Raising a lower bound with many small moment matrices: 4 electrons in 7 orbitals of C₆ as a regular octahedron with edges of 1.40 Å

C₆, as a regular octahedron (1 opposite 3, 2 opposite 4) with edges of 1.40 Å. We keep 4 electrons in 7 localized RHF/6-31G orbitals, and freeze the other 32. Filled in the mean field: 1 = σ(C1–C6), 2 = sp(C4). Empty: 3 = σ*(C2–C3), 4 = σ*(C1–C4), 5 = p(C1) − p(C2) + sp(C3) − sp(C5) + sp(C6), 6 = σ*(C1–C6), 7 = σ*(C3–C4).

Let a_p and b_p remove an up and a down electron from orbital p, and E_pq = a_p†a_q + b_p†b_q. Then H = Σ h_pq E_pq + ½ Σ (pq|rs) (E_pq E_rs − δ_qr E_ps) is defined by these rounded integrals, with h_pq = h_qp and (pq|rs) = (qp|rs) = (rs|pq). Any others are set to zero. That can drop small repulsion integrals, apart from their mean field, which we add to h. With that and the rounding, this H is only a model of the active space. Energies are in millihartree.
h11 = −2294, h22 = −1893, h33 = −755, h44 = −1328, h55 = −1336, h66 = −1151, h77 = −1152, h12 = −22, h13 = −8, h14 = 17, h15 = −11, h16 = −17, h17 = −30, h23 = 28, h24 = 54, h25 = 55, h27 = −19, h34 = −35, h35 = −131, h36 = −44, h37 = 8, h45 = 81, h46 = 27, h47 = 51, h56 = −17, h57 = 96, h67 = 17
(11|11) = 607, (11|22) = 347, (11|33) = 334, (11|44) = 427, (11|55) = 393, (11|66) = 567, (11|77) = 368, (22|22) = 566, (22|33) = 286, (22|44) = 486, (22|55) = 312, (22|66) = 311, (22|77) = 464, (33|33) = 586, (33|44) = 309, (33|55) = 340, (33|66) = 305, (33|77) = 404, (44|44) = 555, (44|55) = 362, (44|66) = 401, (44|77) = 467, (55|55) = 370, (55|66) = 399, (55|77) = 334, (66|66) = 591, (66|77) = 321, (77|77) = 556
(12|12) = 10, (14|14) = 24, (15|15) = 11, (16|16) = 122, (17|17) = 13, (23|23) = 10, (24|24) = 51, (25|25) = 45, (27|27) = 45, (34|34) = 10, (35|35) = 20, (37|37) = 21, (45|45) = 28, (46|46) = 17, (47|47) = 26, (56|56) = 18, (57|57) = 15
(11|13) = 8, (11|14) = 40, (11|15) = 11, (11|16) = 17, (11|17) = −20, (11|24) = −20, (11|25) = 20, (11|35) = −9, (11|45) = 37, (11|46) = 17, (11|67) = 10, (22|12) = 11, (22|14) = −33, (22|17) = 31, (22|23) = −28, (22|24) = −15, (22|25) = −95, (22|27) = 19, (22|34) = −23, (22|35) = 21, (22|37) = 8, (22|46) = 20, (22|47) = −22, (22|56) = 8, (33|16) = −22, (33|17) = −11, (33|23) = 27, (33|25) = 22, (33|27) = −35, (33|34) = −10, (33|35) = −21, (33|45) = −14, (33|56) = 9, (33|57) = 30, (33|67) = 8, (44|12) = 12, (44|14) = −28, (44|16) = 39, (44|17) = 18, (44|23) = −15, (44|24) = −32, (44|25) = −45, (44|34) = −15, (44|35) = 10, (44|45) = 32, (44|46) = 26, (44|56) = 11, (55|14) = 9, (55|16) = 27, (55|24) = −8, (55|25) = 19, (55|35) = −11, (55|37) = −8, (55|45) = 25, (66|13) = 8, (66|14) = 43, (66|15) = 9, (66|16) = 36, (66|17) = −24, (66|24) = −13, (66|25) = 34, (66|34) = 9, (66|35) = −10, (66|37) = −9, (66|45) = 45, (66|46) = 11, (66|56) = −10, (66|67) = 8, (77|14) = −25, (77|16) = −15, (77|17) = 21, (77|24) = −12, (77|25) = −48, (77|27) = −30, (77|34) = −27, (77|35) = 14, (77|37) = 17, (77|46) = 15, (77|56) = 8, (77|57) = 24
(12|24) = −10, (12|27) = 13, (14|17) = −10, (14|25) = 16, (16|27) = 8, (16|45) = 31, (16|46) = 26, (16|67) = −14, (17|25) = −15, (23|25) = 12, (24|27) = −14, (24|45) = −15, (25|27) = −11, (25|34) = 10, (25|35) = −12, (25|45) = 9, (25|47) = 11, (27|45) = 8, (27|57) = −16, (34|35) = −8, (35|37) = 12

E₀ is the lowest energy of this finite-basis H for 4 electrons with total spin 0. ⟨H⟩ is linear in the moments γ_pq = ⟨E_pq⟩ and Γ(pq|rs) = ⟨E_pq E_rs⟩ − δ_qr γ_ps, the spin-free one- and two-electron reduced density matrices (RDMs). As H is real, we can take the state to be real, with γ_pq = γ_qp and Γ(pq|rs) = Γ(rs|pq) = Γ(qp|sr). Minimizing ⟨H⟩ over all values of the moments that meet a chosen set of necessary conditions is a semidefinite program, and gives a lower bound (the variational 2-RDM method, or bootstrap).

Our operators are the excitations E_pq, the triplet excitations M_pq = √6 b_p†a_q, the singlet pairs S_pq = b_q a_p + b_p a_q, the triplet pairs T_pq = √6 a_q a_p, the hole pairs S† and T†, and c_p = √2 a_p and c†. The square roots only clear fractions. Averaging a state over all directions of its spin leaves γ and Γ unchanged, so we always do so, for trial states too. Then γ and Γ determine the averages of our operators' products, through ⟨a_p†a_q⟩ = γ_pq/2, ⟨a_p†b_r†b_s a_q⟩ = [2Γ(pq|rs) + Γ(ps|rq)]/6 and ⟨a_p†a_r†a_s a_q⟩ = [Γ(pq|rs) − Γ(ps|rq)]/6, and the same with a and b exchanged.

The N-representability conditions that we impose are:
- Sum rules, two for the number of electrons and one for the total spin: Σ γ_pp = 4, Σ_r Γ(pq|rr) = 3γ_pq and Σ_r Γ(pr|rq) = 0.
- The square O†O has ⟨O†O⟩ ≥ 0 for every real combination O of the operators in a chosen basis, so that their moment matrix ⟨A†B⟩ is positive semidefinite. It has a block for each type of operator, and the constant 1 counts as type E. Complete blocks give the P (S, T), Q (S†, T†) and G (E, M) conditions.

For a cubic operator O, the three-body terms cancel in the anticommutator {O†, O} = O†O + OO†, which we take as its square. So ⟨{O†, O}⟩ ≥ 0 is one more condition on the same moments (Erdahl). Cubic operators in the basis get blocks of their own, with entries ⟨{A†, B}⟩. The blocks Ec and Ma hold the products E_pq c_r (spin 1/2) and M_pq a_r (spin 3/2), and if complete they give the T2 condition. Sc and Ta hold S_pq c_r (spin 1/2) and T_pq a_r (spin 3/2), and give T1. Not all are independent, as S_pq c_r + S_qr c_p + S_rp c_q = 0.

This H is small enough to diagonalize, so we do that first. To make a trial state, we take the main kets of the exact lowest state, and optimize and round their amplitudes. This trial state, which we don't normalize, gives an upper bound. In its kets, pq creates the singlet pair a_p†b_q† + a_q†b_p†, and pp creates a_p†b_p†.
ψ = 1000|11 22⟩ − 57|22 66⟩ − 53|11 55⟩ − 38|11 44⟩ − 31|11 77⟩ + 18|11 25⟩ + 15|11 57⟩ − 14|11 35⟩ − 13|14 25⟩ + 12|11 45⟩ + 11|17 25⟩ + 10|11 47⟩ − 10|22 44⟩ − 6|11 33⟩ − 6|22 55⟩ − 5|11 27⟩ − 5|22 77⟩ + 4|11 23⟩ − 4|16 27⟩ + 4|22 47⟩ − 3|11 24⟩ + 3|11 37⟩ + 3|14 55⟩ + 3|55 66⟩ + 2|11 46⟩ − 2|11 56⟩ − 2|12 55⟩ − 2|14 22⟩ + 2|17 22⟩ − 2|17 55⟩ + 2|22 46⟩ + 2|44 66⟩ + 2|66 77⟩ + |11 26⟩ + |11 34⟩ + |11 66⟩ − |12 44⟩ − |14 23⟩ + |14 27⟩ + |14 35⟩ − |14 57⟩ − |14 66⟩ − |15 24⟩ + |16 22⟩ + |16 44⟩ + |16 45⟩ + |16 55⟩ − |17 24⟩ − |17 35⟩ + |17 66⟩ − |22 36⟩ + |22 45⟩ − |22 56⟩ + |22 67⟩ − |25 44⟩ + |35 66⟩ + |44 55⟩ − |45 66⟩ − |47 55⟩ − |47 66⟩ + |55 77⟩ − |57 66⟩
Its energy is U ≈ −5848.603, and its correlation energy, counted from its first ket, is 15.6. The orbitals hold 1.99, 1.98, 0.00, 0.00, 0.01, 0.01 and 0.00 electrons, each rounded separately. By the gap we mean U minus the lower bound, and by a gain or loss a rise or fall of the lower bound. We also use E₀ to judge our progress and decide when to stop.

We start with every linear and quadratic operator in the basis. The bound is then −5849.354.

Small matrices are cheaper than large ones, so instead of enlarging that basis we now choose small sets of operators of one type, and require each set's own moment matrix to be positive semidefinite. Sets may overlap. A step can start a new set, extend one, or merge two, and its cost is the number of new entries below the diagonal. At each step we look for moves that would rule out the current minimizer, and shortlist them by cheap estimates that use ψ. We try each candidate by solving again, and keep the one that gains most for its cost. Those that we show or work through are picked afterwards: the best of each sort of move, and a random sample of the others. Choices are made before rounding, and ties or very near ties are broken arbitrarily. Gains, losses and computed bounds follow from the rounded gaps, so a very small gain or loss shows as zero. Moments, matrix entries, weights and other diagnostics are each rounded from unrounded values, so they can disagree in the last digits, or show as zero when small. Numbers are computed in floating point unless they are called proved. Proved bounds are rounded outwards, and the windows between them come from the printed numbers, as do percentages. By the minimizer we mean the optimal moments, taken near their analytic centre if they aren't unique.

Steps 1 to 3, showing only what we keep:
step | gap | choice | cost | gain
1 | 0.751 | start {M21a6, M45a6} | 1 | 0.038
2 | 0.713 | add M75a6 to {M21a6, M45a6} | 2 | 0.043
3 | 0.670 | start {E16c6, E44c1, E66c1, E77c1} | 6 | 0.116

Step 4. The gap is 0.554. We try 19 candidates, and show 4.
The minimizer has γ25 = 0.0339 (0.0333 in ψ; coefficient 110 in ⟨H⟩, counting every term with this moment). For A = M21a6, B = M51a6, C = M45a6 and D = M75a6,
⟨{A†, A}⟩ = 3γ22 − 2Γ(11|22) + Γ(11|66) − Γ(12|21) − Γ(16|61) − 2Γ(22|66) − Γ(26|62) = 0.00198
⟨{A†, B}⟩ = 3γ25 − 2Γ(11|25) − Γ(12|51) − 2Γ(25|66) − Γ(26|65) = 0.00028, ⟨{B†, B}⟩ = 3γ55 − 2Γ(11|55) + Γ(11|66) − Γ(15|51) − Γ(16|61) − 2Γ(55|66) − Γ(56|65) = 0.0027
⟨{A†, C}⟩ = −Γ(12|45) − 2Γ(15|42) = 0.00377, ⟨{B†, C}⟩ = −3Γ(15|45) = −0.0015, ⟨{C†, C}⟩ = 3γ44 − 2Γ(44|55) − 2Γ(44|66) − Γ(45|54) − Γ(46|64) + Γ(55|66) − Γ(56|65) = 0.0098
⟨{A†, D}⟩ = −Γ(12|75) − 2Γ(15|72) = −0.00313, ⟨{B†, D}⟩ = −3Γ(15|75) = 0.0012, ⟨{C†, D}⟩ = 3γ47 − Γ(45|57) − Γ(46|67) − 2Γ(47|55) − 2Γ(47|66) = −0.0037, ⟨{D†, D}⟩ = 3γ77 + Γ(55|66) − 2Γ(55|77) − Γ(56|65) − Γ(57|75) − 2Γ(66|77) − Γ(67|76) = 0.0069
So O = A − 0.4B − 0.3C + 0.3D has ⟨{O†, O}⟩ = −0.00043, against 0.0014 in ψ.
candidate | a violated O | ⟨{O†, O}⟩ | in ψ | cost | gain
add M51a6 to {M21a6, M45a6, M75a6} | M21a6 − 0.4 M51a6 − 0.3 M45a6 + 0.3 M75a6 | −0.00043 | 0.0014 | 3 | 0.011
start {M16a7, M62a6} | M62a6 + 0.006 M16a7 | −0.00019 | 0.00024 | 1 | 0.002
start {M61a6, M64a6} | M61a6 − 0.6 M64a6 | −0.00043 | 0.00021 | 1 | 0.009
start {M61a7, M62a6} | M62a6 + 0.1 M61a7 | −0.00037 | 0.00017 | 1 | 0.006
We start {M61a6, M64a6}.

The dual solution is a certificate: it writes ⟨H⟩ as the bound plus nonnegative terms, such as weighted squares. A term's slack is its value in ψ, so the slacks add up to the gap and show where the bound, or ψ, falls short. In a tight certificate, an operator's square can therefore have a large weight only if the operator nearly annihilates ψ. A certificate's split into squares isn't unique, so squares that we quote in different places can come from different splits.

Step 5. The gap is 0.545. We try 21 candidates, and show 7.
Terms with most slack, taking at most one from each block: the square of E66c1 − 0.17 E77c1 − 0.17 E44c1 − 0.11 E16c6 with weight 97 has 0.10; the square of E14 + 0.87 E25 − 0.63 E17 − 0.24 E23 + … with weight 130 has 0.05.
The off-diagonal moments that lower the minimizer's energy most, relative to ψ, are Γ(14|14) = −0.031 (−0.020 in ψ; coefficient 24 in ⟨H⟩), Γ(24|24) = −0.080 (−0.075 in ψ; coefficient 51 in ⟨H⟩), Γ(22|25) = 0.0369 (0.0358 in ψ; coefficient −190 in ⟨H⟩) and Γ(11|14) = −0.0073 (−0.0053 in ψ; coefficient 80 in ⟨H⟩).
candidate | a violated O | ⟨{O†, O}⟩ | in ψ | cost | gain
add E12c2 to {E16c6, E44c1, E66c1, E77c1} | E66c1 − 0.2 E77c1 − 0.17 E44c1 − 0.114 E16c6 + 0.07 E12c2 | −0.000073 | 0.0012 | 4 | 0.005
add E22c1 to {E16c6, E44c1, E66c1, E77c1} | E66c1 − 0.2 E77c1 − 0.17 E44c1 − 0.113 E16c6 − 0.003 E22c1 | −0.000044 | 0.0011 | 4 | 0.005
add E64c1 to {E16c6, E44c1, E66c1, E77c1} | E66c1 − 0.2 E77c1 − 0.16 E44c1 − 0.113 E16c6 + 0.05 E64c1 | −0.000045 | 0.0011 | 4 | 0.005
add M51a6 to {M21a6, M45a6, M75a6} | M21a6 − 0.4 M51a6 − 0.3 M45a6 + 0.3 M75a6 | −0.00051 | 0.0014 | 3 | 0.012
start {M16a7, M62a6} | M62a6 + 0.006 M16a7 | −0.00014 | 0.00024 | 1 | 0.001
start {M21a6, M51a6, M54a6, M75a6} | M21a6 − 0.4 M51a6 + 0.4 M75a6 + 0.15 M54a6 | −0.00034 | 0.0010 | 6 | 0.006
start {M61a7, M62a6} | M62a6 + 0.1 M61a7 | −0.00032 | 0.00017 | 1 | 0.005
We start {M61a7, M62a6}.

Step 6. The gap is 0.540. We try 23 candidates, and show 7.
Slack in each block or other part of the certificate, leaving out any that rounds to zero: E 0.10, M 0.07, S 0.08, S† 0.06, T 0.08, Ec 0.10, Ma 0.05.
candidate | a violated O | ⟨{O†, O}⟩ | in ψ | cost | gain
merge {M61a6, M64a6} and {M61a7, M62a6} | M62a6 + 0.7 M61a6 + 0.1 M61a7 | −0.00017 | 0.00021 | 4 | 0.001
add E11c1 to {E16c6, E44c1, E66c1, E77c1} | E66c1 − 0.2 E77c1 − 0.17 E44c1 − 0.114 E16c6 − 0.006 E11c1 | −0.000052 | 0.0011 | 4 | 0.006
add E74c1 to {E16c6, E44c1, E66c1, E77c1} | E66c1 − 0.14 E44c1 − 0.14 E77c1 + 0.13 E74c1 − 0.11 E16c6 | −0.00010 | 0.0012 | 4 | 0.007
add M21a5 to {M21a6, M45a6, M75a6} | M21a6 − 0.3 M45a6 + 0.3 M75a6 − 0.05 M21a5 | −0.000077 | 0.0014 | 3 | 0.002
add M51a6 to {M21a6, M45a6, M75a6} | M21a6 − 0.4 M51a6 + 0.4 M75a6 − 0.3 M45a6 | −0.00052 | 0.0015 | 3 | 0.011
add M25a6 to {M61a7, M62a6} | M62a6 + 0.1 M61a7 − 0.004 M25a6 | −0.000064 | 0.00017 | 2 | 0.001
start {M11a2, M41a5, M51a4, M51a7} | M11a2 − 0.6 M51a4 + 0.4 M51a7 − 0.2 M41a5 | −0.00060 | 0.0023 | 6 | 0.006
We add M51a6 to {M21a6, M45a6, M75a6}.

Step 7. The gap is 0.529. We try 22 candidates, and show 6.
The minimizer has Γ(11|55) = 0.0165 (0.0158 in ψ). For A = M11a2, B = M51a4, C = M51a7 and D = M41a5,
⟨{A†, A}⟩ = 3γ11 − 3Γ(11|11) − Γ(11|22) − 2Γ(12|21) = 0.00202
⟨{A†, B}⟩ = −Γ(12|45) − 2Γ(15|42) = 0.00361, ⟨{B†, B}⟩ = 3γ55 + Γ(11|44) − 2Γ(11|55) − Γ(14|41) − Γ(15|51) − 2Γ(44|55) − Γ(45|54) = 0.0092
⟨{A†, C}⟩ = −Γ(12|75) − 2Γ(15|72) = −0.00302, ⟨{B†, C}⟩ = Γ(11|47) − Γ(14|71) − Γ(45|57) − 2Γ(47|55) = −0.00161, ⟨{C†, C}⟩ = 3γ55 − 2Γ(11|55) + Γ(11|77) − Γ(15|51) − Γ(17|71) − 2Γ(55|77) − Γ(57|75) = 0.0075
⟨{A†, D}⟩ = −Γ(12|54) − 2Γ(14|52) = −0.0046, ⟨{B†, D}⟩ = −3Γ(45|45) = −0.0136, ⟨{C†, D}⟩ = −3Γ(45|75) = 0.0036, ⟨{D†, D}⟩ = 3γ44 − 2Γ(11|44) + Γ(11|55) − Γ(14|41) − Γ(15|51) − 2Γ(44|55) − Γ(45|54) = 0.027
So O = A − 0.5B + 0.3C − 0.1D has ⟨{O†, O}⟩ = −0.00033, against 0.0019 in ψ.
candidate | a violated O | ⟨{O†, O}⟩ | in ψ | cost | gain
merge {M61a6, M64a6} and {M61a7, M62a6} | M62a6 + 0.7 M61a6 + 0.1 M61a7 | −0.00017 | 0.00021 | 4 | 0.001
add E64c1 to {E16c6, E44c1, E66c1, E77c1} | E66c1 − 0.2 E77c1 − 0.16 E44c1 − 0.114 E16c6 + 0.06 E64c1 | −0.000050 | 0.0011 | 4 | 0.005
add M25a6 to {M61a7, M62a6} | M62a6 + 0.1 M61a7 − 0.004 M25a6 | −0.000063 | 0.00017 | 2 | 0.001
add M12a6 to {M21a6, M45a6, M51a6, M75a6} | M21a6 − 0.3 M45a6 + 0.3 M75a6 − 0.2 M51a6 + 0.08 M12a6 | −0.00026 | 0.0013 | 4 | 0.008
add M44a5 to {M21a6, M45a6, M51a6, M75a6} | M21a6 − 0.3 M44a5 − 0.3 M45a6 − 0.3 M51a6 + 0.3 M75a6 | −0.000094 | 0.0014 | 4 | 0.003
start {M11a2, M41a5, M51a4, M51a7} | M11a2 − 0.5 M51a4 + 0.3 M51a7 − 0.1 M41a5 | −0.00033 | 0.0019 | 6 | 0.003
We add M12a6 to {M21a6, M45a6, M51a6, M75a6}.

Step 8. The gap is 0.521. We try 21 candidates, and show 7.
The minimizer has Γ(44|66) = 0.0015 (0.0001 in ψ). For A = M61a6, B = M64a6 and C = M61a5,
⟨{A†, A}⟩ = 3γ66 − Γ(11|66) − 2Γ(16|61) − 3Γ(66|66) = 0.000083
⟨{A†, B}⟩ = −Γ(14|66) − 2Γ(16|64) = 0.00021, ⟨{B†, B}⟩ = 3γ66 − Γ(44|66) − 2Γ(46|64) − 3Γ(66|66) = 0.00052
⟨{A†, C}⟩ = Γ(11|56) − Γ(15|61) − 3Γ(56|66) = 0.00181, ⟨{B†, C}⟩ = Γ(14|56) − Γ(16|54) = 0.0004, ⟨{C†, C}⟩ = 3γ66 + Γ(11|55) − 2Γ(11|66) − Γ(15|51) − Γ(16|61) − 2Γ(55|66) − Γ(56|65) = 0.044
So O = A − 0.3B − 0.04C has ⟨{O†, O}⟩ = −0.000061, against 0.00016 in ψ.
candidate | a violated O | ⟨{O†, O}⟩ | in ψ | cost | gain
merge {M61a6, M64a6} and {M61a7, M62a6} | M62a6 + 0.8 M61a6 + 0.1 M61a7 | −0.00022 | 0.00022 | 4 | 0.002
add E14c4 to {E16c6, E44c1, E66c1, E77c1} | E66c1 − 0.2 E44c1 − 0.2 E77c1 − 0.114 E16c6 + 0.006 E14c4 | −0.000055 | 0.0013 | 4 | 0.006
add E27c6 to {E16c6, E44c1, E66c1, E77c1} | E66c1 − 0.2 E44c1 − 0.16 E77c1 − 0.114 E16c6 − 0.004 E27c6 | −0.000060 | 0.0011 | 4 | 0.007
add E75c1 to {E16c6, E44c1, E66c1, E77c1} | E66c1 − 0.2 E44c1 − 0.2 E77c1 − 0.114 E16c6 − 0.09 E75c1 | −0.00011 | 0.0012 | 4 | 0.008
add M61a5 to {M61a6, M64a6} | M61a6 − 0.3 M64a6 − 0.04 M61a5 | −0.000061 | 0.00016 | 2 | 0.003
add M61a2 to {M12a6, M21a6, M45a6, M51a6, M75a6} | M21a6 − 0.3 M45a6 + 0.2 M12a6 + 0.02 M61a2 | −0.00045 | 0.0020 | 5 | 0.038
add M64a5 to {M12a6, M21a6, M45a6, M51a6, M75a6} | M21a6 − 0.3 M45a6 − 0.3 M51a6 + 0.3 M75a6 + 0.1 M64a5 + 0.06 M12a6 | −0.00013 | 0.0012 | 5 | 0.006
We add M61a2 to {M12a6, M21a6, M45a6, M51a6, M75a6}.

Step 9. The gap is 0.483. We try 23 candidates, and show 6.
The minimizer has Γ(46|67) = 0.0006 (0.0000 in ψ; coefficient 0 in ⟨H⟩) and Γ(46|64) = −0.0007 (0.0000 in ψ; coefficient 17 in ⟨H⟩). For A = M61a6, B = M41a4, C = M41a7 and D = M71a4,
⟨{A†, A}⟩ = 3γ66 − Γ(11|66) − 2Γ(16|61) − 3Γ(66|66) = 0.00011
⟨{A†, B}⟩ = −Γ(44|66) − 2Γ(46|64) = 0.00003, ⟨{B†, B}⟩ = 3γ44 − Γ(11|44) − 2Γ(14|41) − 3Γ(44|44) = 0.00168
⟨{A†, C}⟩ = −2Γ(46|67) − Γ(47|66) = −0.00021, ⟨{B†, C}⟩ = Γ(11|47) − Γ(14|71) − 3Γ(44|47) = 0.00167, ⟨{C†, C}⟩ = 3γ44 − 2Γ(11|44) + Γ(11|77) − Γ(14|41) − Γ(17|71) − 2Γ(44|77) − Γ(47|74) = 0.01005
⟨{A†, D}⟩ = −2Γ(46|67) − Γ(47|66) = −0.00021, ⟨{B†, D}⟩ = 3γ47 − 2Γ(11|47) − Γ(14|71) − 3Γ(44|47) = 0.00059, ⟨{C†, D}⟩ = −3Γ(47|47) = −0.00799, ⟨{D†, D}⟩ = 3γ77 + Γ(11|44) − 2Γ(11|77) − Γ(14|41) − Γ(17|71) − 2Γ(44|77) − Γ(47|74) = 0.00930
So O = A − 0.7B + 0.6C + 0.54D has ⟨{O†, O}⟩ = −0.00028, against 0.00070 in ψ.
candidate | a violated O | ⟨{O†, O}⟩ | in ψ | cost | gain
merge {M61a6, M64a6} and {M61a7, M62a6} | M62a6 + 0.7 M61a6 + 0.1 M61a7 | −0.00011 | 0.00021 | 4 | 0.000
add E21c2 to {E16c6, E44c1, E66c1, E77c1} | E66c1 − 0.17 E44c1 − 0.15 E77c1 − 0.113 E16c6 + 0.005 E21c2 | −0.000055 | 0.00090 | 4 | 0.005
add E75c1 to {E16c6, E44c1, E66c1, E77c1} | E66c1 − 0.2 E44c1 − 0.2 E77c1 − 0.113 E16c6 − 0.09 E75c1 | −0.000095 | 0.0012 | 4 | 0.007
add M61a6 to {M61a7, M62a6} | M62a6 + 0.7 M61a6 + 0.1 M61a7 | −0.00011 | 0.00021 | 2 | 0.000
add M64a5 to {M12a6, M21a6, M45a6, M51a6, M61a2, M75a6} | M21a6 − 0.3 M45a6 + 0.2 M75a6 + 0.14 M12a6 + 0.1 M64a5 + 0.013 M61a2 | −0.00019 | 0.0010 | 6 | 0.021
start {M41a4, M41a7, M61a6, M71a4} | M61a6 − 0.7 M41a4 + 0.6 M41a7 + 0.54 M71a4 | −0.00028 | 0.00070 | 6 | 0.002
We add M64a5 to {M12a6, M21a6, M45a6, M51a6, M61a2, M75a6}.

Step 10. The gap is 0.462. We try 22 candidates, and show 7.
candidate | a violated O | ⟨{O†, O}⟩ | in ψ | cost | gain
merge {M61a6, M64a6} and {M61a7, M62a6} | M62a6 + 0.6 M61a6 + 0.1 M61a7 | −0.000087 | 0.00020 | 4 | 0.000
add E21c2 to {E16c6, E44c1, E66c1, E77c1} | E66c1 − 0.16 E44c1 − 0.16 E77c1 − 0.113 E16c6 + 0.005 E21c2 | −0.000056 | 0.00088 | 4 | 0.004
add E74c1 to {E16c6, E44c1, E66c1, E77c1} | E66c1 + 0.14 E74c1 − 0.13 E44c1 − 0.13 E77c1 − 0.11 E16c6 | −0.00010 | 0.0012 | 4 | 0.006
add M41a6 to {M61a6, M64a6} | M61a6 − 0.5 M64a6 + 0.1 M41a6 | −0.000042 | 0.00015 | 2 | 0.001
add M61a6 to {M61a7, M62a6} | M62a6 + 0.6 M61a6 + 0.1 M61a7 | −0.000087 | 0.00020 | 2 | 0.000
add M65a7 to {M12a6, M21a6, M45a6, M51a6, M61a2, M64a5, M75a6} | (no short one found with round coefficients and a sizeable violation) | – | – | 7 | 0.014
start {S11c6, S25c6, S46c1, S67c1} | S46c1 − 0.7 S67c1 − 0.4 S11c6 − 0.2 S25c6 | −0.00031 | 0.0017 | 6 | 0.002
We add M65a7 to {M12a6, M21a6, M45a6, M51a6, M61a2, M64a5, M75a6}.

Step 11. The gap is 0.448. We try 22 candidates, and show 6.
The minimizer has Γ(26|62) = −0.0054 (−0.0065 in ψ; coefficient 0 in ⟨H⟩). For A = M62a6, B = M61a6 and C = M61a7,
⟨{A†, A}⟩ = 3γ66 − Γ(22|66) − 2Γ(26|62) − 3Γ(66|66) = 0.00032
⟨{A†, B}⟩ = −Γ(12|66) − 2Γ(16|62) = −0.000081, ⟨{B†, B}⟩ = 3γ66 − Γ(11|66) − 2Γ(16|61) − 3Γ(66|66) = 0.00011
⟨{A†, C}⟩ = Γ(12|76) − Γ(16|72) = −0.00284, ⟨{B†, C}⟩ = Γ(11|67) − Γ(16|71) − 3Γ(66|67) = −0.00020, ⟨{C†, C}⟩ = 3γ66 − 2Γ(11|66) + Γ(11|77) − Γ(16|61) − Γ(17|71) − 2Γ(66|77) − Γ(67|76) = 0.025
So O = A + 0.6B + 0.1C has ⟨{O†, O}⟩ = −0.000080, against 0.00020 in ψ.
candidate | a violated O | ⟨{O†, O}⟩ | in ψ | cost | gain
merge {M61a6, M64a6} and {M61a7, M62a6} | M62a6 + 0.6 M61a6 + 0.1 M61a7 | −0.000080 | 0.00020 | 4 | 0.000
add E12c2 to {E16c6, E44c1, E66c1, E77c1} | E66c1 − 0.16 E44c1 − 0.15 E77c1 − 0.114 E16c6 + 0.04 E12c2 | −0.000033 | 0.00094 | 4 | 0.002
add E47c1 to {E16c6, E44c1, E66c1, E77c1} | E66c1 − 0.14 E44c1 − 0.113 E16c6 + 0.1 E47c1 − 0.1 E77c1 | −0.000089 | 0.00095 | 4 | 0.004
add E75c1 to {E16c6, E44c1, E66c1, E77c1} | E66c1 − 0.2 E77c1 − 0.16 E44c1 − 0.113 E16c6 − 0.1 E75c1 | −0.000092 | 0.0010 | 4 | 0.005
add M41a6 to {M61a6, M64a6} | M61a6 − 0.5 M64a6 + 0.1 M41a6 | −0.000042 | 0.00015 | 2 | 0.001
start {S11c6, S25c6, S46c1, S67c1} | S46c1 − 0.7 S67c1 − 0.5 S11c6 − 0.2 S25c6 | −0.00033 | 0.0018 | 6 | 0.002
We add E75c1 to {E16c6, E44c1, E66c1, E77c1}.

Step 12. The gap is 0.443. We try 21 candidates, and show 6.
The minimizer has Γ(26|62) = −0.0054 (−0.0065 in ψ; coefficient 0 in ⟨H⟩) and Γ(22|26) = 0.0038 (0.0020 in ψ; coefficient 0 in ⟨H⟩). For A = M62a6, B = M22a6 and C = M61a7,
⟨{A†, A}⟩ = 3γ66 − Γ(22|66) − 2Γ(26|62) − 3Γ(66|66) = 0.000316
⟨{A†, B}⟩ = 3γ26 − 3Γ(22|26) − 3Γ(26|66) = −0.00058, ⟨{B†, B}⟩ = 3γ22 − 3Γ(22|22) − Γ(22|66) − 2Γ(26|62) = 0.0061
⟨{A†, C}⟩ = Γ(12|76) − Γ(16|72) = −0.00283, ⟨{B†, C}⟩ = 0, ⟨{C†, C}⟩ = 3γ66 − 2Γ(11|66) + Γ(11|77) − Γ(16|61) − Γ(17|71) − 2Γ(66|77) − Γ(67|76) = 0.0252
So O = A + 0.1B + 0.1C has ⟨{O†, O}⟩ = −0.000053, against 0.00019 in ψ.
candidate | a violated O | ⟨{O†, O}⟩ | in ψ | cost | gain
merge {M61a6, M64a6} and {M61a7, M62a6} | M62a6 + 0.6 M61a6 + 0.1 M61a7 | −0.000066 | 0.00020 | 4 | 0.000
add E65c1 to {E16c6, E44c1, E66c1, E75c1, E77c1} | E66c1 − 0.2 E77c1 − 0.16 E44c1 − 0.113 E16c6 − 0.06 E75c1 − 0.05 E65c1 | −0.000068 | 0.0010 | 5 | 0.005
add M14a6 to {M61a6, M64a6} | M61a6 − 0.5 M64a6 + 0.003 M14a6 | −0.000067 | 0.00014 | 2 | 0.002
add M22a6 to {M61a7, M62a6} | M62a6 + 0.1 M22a6 + 0.1 M61a7 | −0.000053 | 0.00019 | 2 | 0.000
add M61a6 to {M61a7, M62a6} | M62a6 + 0.6 M61a6 + 0.1 M61a7 | −0.000066 | 0.00020 | 2 | 0.000
start {S11c6, S25c6, S46c1, S67c1} | S46c1 − 0.7 S67c1 − 0.5 S11c6 − 0.2 S25c6 | −0.00029 | 0.0018 | 6 | 0.001
We add M14a6 to {M61a6, M64a6}.

Step 13. The gap is 0.441. We try 23 candidates, and show 8.
The minimizer has Γ(11|14) = −0.0069 (−0.0053 in ψ; coefficient 80 in ⟨H⟩) and Γ(11|17) = 0.0063 (0.0051 in ψ; coefficient −40 in ⟨H⟩). For A = S46c1, B = S67c1, C = S11c6 and D = S25c6,
⟨{A†, A}⟩ = 4 − 2γ11 − 2γ44 − 2γ66 + Γ(11|44) + Γ(11|66) + 2Γ(44|66) + 2Γ(46|64) = 0.00166
⟨{A†, B}⟩ = −2γ47 + Γ(11|47) + 2Γ(46|67) + 2Γ(47|66) = 0.00116, ⟨{B†, B}⟩ = 4 − 2γ11 − 2γ66 − 2γ77 + Γ(11|66) + Γ(11|77) + 2Γ(66|77) + 2Γ(67|76) = 0.00243
⟨{A†, C}⟩ = 2γ14 − 2Γ(11|14) − 2Γ(14|66) − 2Γ(16|64) = 0.00116, ⟨{B†, C}⟩ = 2γ17 − 2Γ(11|17) − 2Γ(16|67) − 2Γ(17|66) = −0.00079, ⟨{C†, C}⟩ = 8 − 8γ11 − 4γ66 + 4Γ(11|11) + 4Γ(11|66) = 0.00343
⟨{A†, D}⟩ = −Γ(12|45) − Γ(15|42) = 0.00239, ⟨{B†, D}⟩ = −Γ(12|75) − Γ(15|72) = −0.00183, ⟨{C†, D}⟩ = 4Γ(12|15) = 0.00049, ⟨{D†, D}⟩ = 4 − 2γ22 − 2γ55 − 2γ66 + 2Γ(22|55) + Γ(22|66) + 2Γ(25|52) + Γ(55|66) = 0.0188
So O = A − 0.7B − 0.5C − 0.2D has ⟨{O†, O}⟩ = −0.00025, against 0.0018 in ψ.
candidate | a violated O | ⟨{O†, O}⟩ | in ψ | cost | gain
merge {M61a7, M62a6} and {M14a6, M61a6, M64a6} | M62a6 + 0.8 M61a6 − 0.2 M64a6 + 0.1 M61a7 + 0.002 M14a6 | −0.00010 | 0.00023 | 6 | 0.000
add E14c4 to {E16c6, E44c1, E66c1, E75c1, E77c1} | E66c1 − 0.2 E77c1 − 0.18 E44c1 − 0.113 E16c6 − 0.06 E75c1 + 0.006 E14c4 | −0.000050 | 0.0011 | 5 | 0.004
add E21c2 to {E16c6, E44c1, E66c1, E75c1, E77c1} | E66c1 − 0.2 E77c1 − 0.15 E44c1 − 0.113 E16c6 − 0.06 E75c1 + 0.005 E21c2 | −0.000053 | 0.00088 | 5 | 0.004
add E62c4 to {E16c6, E44c1, E66c1, E75c1, E77c1} | (no short one found with round coefficients and a sizeable violation) | – | – | 5 | 0.002
add E64c1 to {E16c6, E44c1, E66c1, E75c1, E77c1} | E66c1 − 0.2 E77c1 − 0.15 E44c1 − 0.113 E16c6 + 0.06 E64c1 − 0.06 E75c1 | −0.000060 | 0.00095 | 5 | 0.004
add M61a6 to {M61a7, M62a6} | M62a6 + 0.5 M61a6 + 0.1 M61a7 | −0.000055 | 0.00019 | 2 | 0.000
add M61a4 to {M14a6, M61a6, M64a6} | M61a6 − 0.4 M64a6 + 0.2 M61a4 + 0.014 M14a6 | −0.00023 | 0.00025 | 3 | 0.008
start {S11c6, S25c6, S46c1, S67c1} | S46c1 − 0.7 S67c1 − 0.5 S11c6 − 0.2 S25c6 | −0.00025 | 0.0018 | 6 | 0.001
We add M61a4 to {M14a6, M61a6, M64a6}.

Step 14. The gap is 0.433. We try 24 candidates, and show 7.
candidate | a violated O | ⟨{O†, O}⟩ | in ψ | cost | gain
merge {M61a7, M62a6} and {M14a6, M61a4, M61a6, M64a6} | M62a6 + 0.8 M61a6 + 0.1 M61a7 + 0.04 M61a4 − 0.01 M64a6 + 0.005 M14a6 | −0.00015 | 0.00019 | 8 | 0.000
add E11c1 to {E16c6, E44c1, E66c1, E75c1, E77c1} | E66c1 − 0.2 E77c1 − 0.15 E44c1 − 0.114 E16c6 − 0.06 E75c1 − 0.006 E11c1 | −0.000061 | 0.00090 | 5 | 0.005
add E45c1 to {E16c6, E44c1, E66c1, E75c1, E77c1} | E66c1 − 0.17 E44c1 − 0.17 E77c1 − 0.113 E16c6 − 0.06 E75c1 − 0.04 E45c1 | −0.000033 | 0.00092 | 5 | 0.001
add M25a6 to {M61a7, M62a6} | M62a6 + 0.1 M61a7 − 0.004 M25a6 | −0.000071 | 0.00017 | 2 | 0.000
add M62a5 to {M61a7, M62a6} | M62a6 + 0.1 M61a7 − 0.1 M62a5 | −0.000039 | 0.00016 | 2 | 0.000
add M21a5 to {M12a6, M21a6, M45a6, M51a6, M61a2, M64a5, M65a7, M75a6} | (no short one found with round coefficients and a sizeable violation) | – | – | 8 | 0.003
add M54a6 to {M12a6, M21a6, M45a6, M51a6, M61a2, M64a5, M65a7, M75a6} | (no short one found with round coefficients and a sizeable violation) | – | – | 8 | 0.002
We add E11c1 to {E16c6, E44c1, E66c1, E75c1, E77c1}.

Step 15. The gap is 0.428. We try 23 candidates, and show 7.
candidate | a violated O | ⟨{O†, O}⟩ | in ψ | cost | gain
merge {M61a7, M62a6} and {M14a6, M61a4, M61a6, M64a6} | M62a6 + 0.8 M61a6 + 0.1 M61a7 + 0.05 M61a4 − 0.02 M64a6 + 0.005 M14a6 | −0.00016 | 0.00018 | 8 | 0.001
add E14c4 to {E11c1, E16c6, E44c1, E66c1, E75c1, E77c1} | (no short one found with round coefficients and a sizeable violation) | – | – | 6 | 0.003
add E25c1 to {E11c1, E16c6, E44c1, E66c1, E75c1, E77c1} | (no short one found with round coefficients and a sizeable violation) | – | – | 6 | 0.002
add E27c6 to {E11c1, E16c6, E44c1, E66c1, E75c1, E77c1} | (no short one found with round coefficients and a sizeable violation) | – | – | 6 | 0.005
add E45c1 to {E11c1, E16c6, E44c1, E66c1, E75c1, E77c1} | (no short one found with round coefficients and a sizeable violation) | – | – | 6 | 0.002
add E64c1 to {E11c1, E16c6, E44c1, E66c1, E75c1, E77c1} | (no short one found with round coefficients and a sizeable violation) | – | – | 6 | 0.004
add M54a6 to {M12a6, M21a6, M45a6, M51a6, M61a2, M64a5, M65a7, M75a6} | (no short one found with round coefficients and a sizeable violation) | – | – | 8 | 0.003
We add E27c6 to {E11c1, E16c6, E44c1, E66c1, E75c1, E77c1}.

Step 16. The gap is 0.423. We try 23 candidates, and show 8.
The minimizer has Γ(26|62) = −0.0055 (−0.0065 in ψ; coefficient 0 in ⟨H⟩) and Γ(22|26) = 0.0046 (0.0020 in ψ; coefficient 0 in ⟨H⟩). For A = M62a6, B = M22a6 and C = M61a7,
⟨{A†, A}⟩ = 3γ66 − Γ(22|66) − 2Γ(26|62) − 3Γ(66|66) = 0.000322
⟨{A†, B}⟩ = 3γ26 − 3Γ(22|26) − 3Γ(26|66) = −0.00062, ⟨{B†, B}⟩ = 3γ22 − 3Γ(22|22) − Γ(22|66) − 2Γ(26|62) = 0.0061
⟨{A†, C}⟩ = Γ(12|76) − Γ(16|72) = −0.00286, ⟨{B†, C}⟩ = 0, ⟨{C†, C}⟩ = 3γ66 − 2Γ(11|66) + Γ(11|77) − Γ(16|61) − Γ(17|71) − 2Γ(66|77) − Γ(67|76) = 0.0254
So O = A + 0.1B + 0.1C has ⟨{O†, O}⟩ = −0.000059, against 0.00019 in ψ.
candidate | a violated O | ⟨{O†, O}⟩ | in ψ | cost | gain
merge {M61a7, M62a6} and {M14a6, M61a4, M61a6, M64a6} | M62a6 + 0.9 M61a6 + 0.1 M61a7 + 0.05 M61a4 − 0.01 M64a6 + 0.005 M14a6 | −0.00019 | 0.00018 | 8 | 0.001
add E25c1 to {E11c1, E16c6, E27c6, E44c1, E66c1, E75c1, E77c1} | (no short one found with round coefficients and a sizeable violation) | – | – | 7 | 0.003
add E63c1 to {E11c1, E16c6, E27c6, E44c1, E66c1, E75c1, E77c1} | (no short one found with round coefficients and a sizeable violation) | – | – | 7 | 0.003
add E65c1 to {E11c1, E16c6, E27c6, E44c1, E66c1, E75c1, E77c1} | (no short one found with round coefficients and a sizeable violation) | – | – | 7 | 0.006
add M22a6 to {M61a7, M62a6} | M62a6 + 0.1 M22a6 + 0.1 M61a7 | −0.000059 | 0.00019 | 2 | 0.001
add M25a6 to {M61a7, M62a6} | M62a6 + 0.1 M61a7 − 0.004 M25a6 | −0.000080 | 0.00017 | 2 | 0.001
add M51a2 to {M12a6, M21a6, M45a6, M51a6, M61a2, M64a5, M65a7, M75a6} | (no short one found with round coefficients and a sizeable violation) | – | – | 8 | 0.004
add M61a5 to {M14a6, M61a4, M61a6, M64a6} | (no short one found with round coefficients and a sizeable violation) | – | – | 4 | 0.002
We add E65c1 to {E11c1, E16c6, E27c6, E44c1, E66c1, E75c1, E77c1}.

Step 17. The gap is 0.417. We try 24 candidates, and show 8.
candidate | a violated O | ⟨{O†, O}⟩ | in ψ | cost | gain
merge {M61a7, M62a6} and {M14a6, M61a4, M61a6, M64a6} | M62a6 + 0.9 M61a6 + 0.1 M61a7 + 0.05 M61a4 + 0.005 M14a6 + 0.004 M64a6 | −0.00021 | 0.00018 | 8 | 0.002
add E12c2 to {E11c1, E16c6, E27c6, E44c1, E65c1, E66c1, E75c1, E77c1} | (no short one found with round coefficients and a sizeable violation) | – | – | 8 | 0.002
add E22c1 to {E11c1, E16c6, E27c6, E44c1, E65c1, E66c1, E75c1, E77c1} | (no short one found with round coefficients and a sizeable violation) | – | – | 8 | 0.003
add E47c1 to {E11c1, E16c6, E27c6, E44c1, E65c1, E66c1, E75c1, E77c1} | (no short one found with round coefficients and a sizeable violation) | – | – | 8 | 0.002
add E64c1 to {E11c1, E16c6, E27c6, E44c1, E65c1, E66c1, E75c1, E77c1} | (no short one found with round coefficients and a sizeable violation) | – | – | 8 | 0.004
add E72c6 to {E11c1, E16c6, E27c6, E44c1, E65c1, E66c1, E75c1, E77c1} | (no short one found with round coefficients and a sizeable violation) | – | – | 8 | 0.005
add M54a6 to {M12a6, M21a6, M45a6, M51a6, M61a2, M64a5, M65a7, M75a6} | (no short one found with round coefficients and a sizeable violation) | – | – | 8 | 0.004
start {M22a4, M41a4, M41a7, M71a4} | M41a4 − 0.7 M41a7 − 0.7 M71a4 + 0.2 M22a4 | −0.00017 | 0.0011 | 6 | 0.001
We add E72c6 to {E11c1, E16c6, E27c6, E44c1, E65c1, E66c1, E75c1, E77c1}.

Step 18, showing only what we keep:
step | gap | choice | cost | gain
18 | 0.412 | add M21a5 to {M12a6, M21a6, M45a6, M51a6, M61a2, M64a5, M65a7, M75a6} | 8 | 0.004

We stop here to keep the program small. We end with 4 sets and 79 entries, for which the bound is −5849.011 and the gap is 0.408:
set | loss if removed
E11c1, E16c6, E27c6, E44c1, E65c1, E66c1, E72c6, E75c1, E77c1 | 0.079
M61a7, M62a6 | 0.001
M14a6, M61a4, M61a6, M64a6 | 0.016
M12a6, M21a5, M21a6, M45a6, M51a6, M61a2, M64a5, M65a7, M75a6 | 0.098
Merging all the sets of each type would take 141 entries and leave a gap of 0.402.

Completing every cubic block would leave a gap of 0.050.

The sum-of-squares certificate for the conditions that we chose, rounded to rational numbers and verified in exact arithmetic, proves E₀ ≥ −5849.011. These are some of its main squares:
weight | operator | slack
399 | E16 + 0.12 E44 + 0.1 E66 − 0.3 + … | 0.020
127 | S44 + 0.22 S45 + 0.16 S77 − 0.15 S25 + … | 0.021
121 | E25 + 0.81 E14 − 0.66 E17 + 0.38 + … | 0.037
64 | M24 − 0.39 M27 + 0.23 M15 − 0.22 M73 + … | 0.010
106 | E66c1 − 0.13 E77c1 − 0.13 E44c1 − 0.11 E16c6 + … | 0.057
72 | M21a6 + 0.27 M75a6 − 0.25 M45a6 − 0.17 M51a6 + … | 0.062
Since M24 takes an electron from the nearly empty σ*(C1–C4), it nearly annihilates ψ, and its square averages to only 0.011 there.
To see why E66c1 and E16c6 go together, note that (E66c1)†|22 66⟩ = −2 (E16c6)†|11 22⟩. These kets have amplitudes −57 and 1000 in ψ, so they cancel in the adjoint of E66c1 − 0.11 E16c6. Its square averages to 0.00040 in ψ, against 0.026 for E66c1 alone.
Since M21a6 takes an electron from the nearly empty σ*(C1–C6), and its adjoint puts an electron into the nearly full σ(C1–C6), both nearly annihilate ψ, and its square averages to only 0.0029 there.

With the trial state, we have proved −5849.011 ≤ E₀ ≤ −5848.602, a window of 0.409, or 2.6% of ψ's correlation energy. Our earlier diagonalization gave E₀ ≈ −5848.651, so the lower bound is off by 0.360 and the upper by 0.049.